Order of two Bloch levels at Γ in a face-centred orthorhombic lattice with space group F222

A particle in the infinite continuum has H = −∇² + V, with

V = −0.2 C₁ + 0.3 C₂ − 0.3 C₃
C₁ = cos 2z
C₂ = cos x cos y cos z
C₃ = sin x sin y sin z

The coordinates are the phases bᵢ·r of the conventional cell's reciprocal basis, so ∇² = ∂x² + 1.5∂y² + 0.5∂z², with energies in units of ħ²b₁²/2m. Reciprocal vectors G = (h, j, l) have integer entries that are all even or all odd, and |G|² = h² + 1.5j² + 0.5l².

At Bloch vector k = (0, 0, 0), sector A is even under (x, y, z) → (−x, −y, z), and odd under (−x, y, −z). Sector B is even under (−x, −y, z) and (−x, y, −z). Bound their lowest levels, E_A and E_B, and Δ = E_B − E_A.

Bounds and percentage ranges are rounded outwards (lower limits down, upper ones up). Percentages, and bounds on Δ for this V, come from the printed numbers.

Term by term V ≥ −(0.2×1 + 0.3×1 + 0.3×1) = −0.8, and subdividing the cell proves V ≥ v = −0.501.

Sector A has symmetrized waves of kinetic energy 2, 3, 3, …, of which eleven are needed.

function | kinetic energy t | mean square
f₁ = sin 2z | 2 | 1/2
f₂ = sin x sin y cos z | 3 | 1/8
f₃ = cos x cos y sin z | 3 | 1/8
f₄ = cos 2x sin 2z | 6 | 1/4
f₅ = sin x sin y cos 3z | 7 | 1/8
f₆ = cos x cos y sin 3z | 7 | 1/8
f₇ = cos 2y sin 2z | 8 | 1/4
f₈ = sin 4z | 8 | 1/2
f₉ = sin 2x sin 2y | 10 | 1/4
f₁₀ = sin 2x sin 2y cos 2z | 12 | 1/8
f₁₁ = cos 2x cos 2y sin 2z | 12 | 1/8

C₁f₁ = (1/2) f₈
C₂f₁ = (1/2) f₃ + (1/2) f₆
C₃f₁ = (1/2) f₂ − (1/2) f₅
Vf₁ = −0.15 f₂ + 0.15 f₃ + 0.15 f₅ + 0.15 f₆ − 0.1 f₈
C₁f₂ = (1/2) f₂ + (1/2) f₅
C₂f₂ = (1/8) f₉ + (1/8) f₁₀
C₃f₂ = (1/8) f₁ − (1/8) f₄ − (1/8) f₇ + (1/8) f₁₁
Vf₂ = −0.0375 f₁ − 0.1 f₂ + 0.0375 f₄ − 0.1 f₅ + 0.0375 f₇ + 0.0375 f₉ + 0.0375 f₁₀ − 0.0375 f₁₁

So f₁ has energy θ = 2, and squared couplings (after normalization) w₂ = 0.15²/4 = 0.005625, w₃ = 0.15²/4 = 0.005625, w₅ = 0.15²/4 = 0.005625, w₆ = 0.15²/4 = 0.005625 and w₈ = 0.1² = 0.01. Orthogonal to f₁ and f₂, H ≥ t + v ≥ 3 − 0.501 = 2.499. So E = 1.979 is a lower bound if the Schur complement of H − E on f₁ and f₂ is nonnegative. Each other function lowers that by at most the product of its couplings over t + v − E, which leaves 1/2 × [[a, b], [b, c]], with
a = 0.021 − 0.005625/0.52 − 0.01125/4.52 − 0.01/5.52 ≥ 0.00588
c = 0.23025 − (9/12800)/3.52 − 0.0025/4.52 − (9/12800)/5.52 − (9/12800)/7.52 − (9/12800)/9.52 ≥ 0.2292
|b| = |−0.0375 + 0.00375/4.52| ≤ 0.03668
As a > 0 and ac ≥ b², E_A ≥ 1.979. From above, f₁ + u f₂ has energy (2 − 0.075 u + 0.725 u²)/(1 + 0.25 u²), and u = 0.17 gives E_A ≤ 1.9938.

Sector B starts at t = 0, 2, 3, …, of which seven are needed.

function | t | mean square
g₁ = 1 | 0 | 1
g₂ = cos 2z | 2 | 1/2
g₃ = cos x cos y cos z | 3 | 1/8
g₄ = sin x sin y sin z | 3 | 1/8
g₅ = cos x cos y cos 3z | 7 | 1/8
g₆ = sin x sin y sin 3z | 7 | 1/8
g₇ = cos 4z | 8 | 1/2

C₁g₁ = g₂
C₂g₁ = g₃
C₃g₁ = g₄
Vg₁ = −0.2 g₂ + 0.3 g₃ − 0.3 g₄
C₁g₂ = (1/2) g₁ + (1/2) g₇
C₂g₂ = (1/2) g₃ + (1/2) g₅
C₃g₂ = −(1/2) g₄ + (1/2) g₆
Vg₂ = −0.1 g₁ + 0.15 g₃ + 0.15 g₄ + 0.15 g₅ − 0.15 g₆ − 0.1 g₇

Here θ = 0, and w₂ = 0.2²/2 = 0.02, w₃ = 0.3²/8 = 0.01125 and w₄ = 0.3²/8 = 0.01125. Keeping g₁ and g₂, with E = −0.0189 below 3 − 0.501:
a = 0.0189 − 0.0225/2.5179 ≥ 0.00996
c = 1.00945 − 0.005625/2.5179 − 0.005625/6.5179 − 0.005/7.5179 ≥ 1.00568
b = −0.1
As a > 0 and ac ≥ b², E_B ≥ −0.0189. From above, g₁ + u g₂ has energy (−0.2 u + u²)/(1 + 0.5 u²), and u = 0.1 gives E_B ≤ −0.0099.

So far −2.0127 ≤ Δ ≤ −1.9889, which already puts B lower. Now let P project on a sector's n functions of least kinetic energy, listed above or not. Ritz's upper bound ignores the rest. Schur's lower bound keeps the couplings to them, but lowers V to −0.501 among them. Aronszajn's lowers W = V + 0.501 ≥ 0 to WP(PWP)⁻¹PW, and also bounds the second level, which Temple's inequality needs.

sector | n | Ritz (upper) | Schur | Aronszajn | Temple | (upper − best lower)/splitting | time
A | 1 | 2.000 | 1.974 | 1.975 | 1.934 | 1.2% | 4 ms
A | 3 | 1.9888 | 1.9845 | 1.9845 | 1.9657 | 0.21% | 4 ms
A | 8 | 1.984912 | 1.984897 | 1.984897 | 1.984769 | 0.00075% | 4 ms
B | 1 | 0.000 | −0.023 | −0.022 | −0.028 | 1.1% | 4 ms
B | 4 | −0.017421 | −0.017459 | −0.017458 | −0.017547 | 0.0018% | 5 ms
B | 9 | −0.017445 | −0.017457 | −0.017457 | −0.017488 | 0.00060% | 4 ms

Hence −2.002369 ≤ Δ ≤ −2.002342, and B is lower. Among all the levels at this k (uncertified), E_A is band 2 and E_B is band 1.

First-order perturbation theory gives Δ = −2. Second order gives 2 − 0.01125/1 − 0.01125/5 − 0.01/6 ≈ 1.984833 for A, which is provably too low, by 0.0031% to 0.0040% of |Δ|. For B it gives 0 − 0.02/2 − 0.0225/3 ≈ −0.017500, which is provably too low, by 0.0021% to 0.0028% of |Δ|.

With λV in place of V, the two unrounded second-order sums predict Δ ≈ −2 − 0.002333 λ².

λ | predicted | certified Δ
−1 | −2.00 | [−2.01, −2.00]
0.25 | −2.00 | [−2.01, −2.00]
0.5 | −2.00 | [−2.01, −2.00]
1 | −2.00 | [−2.01, −2.00]
2 | −2.01 | [−2.01, −2.00]
4 | −2.04 | [−2.05, −2.04]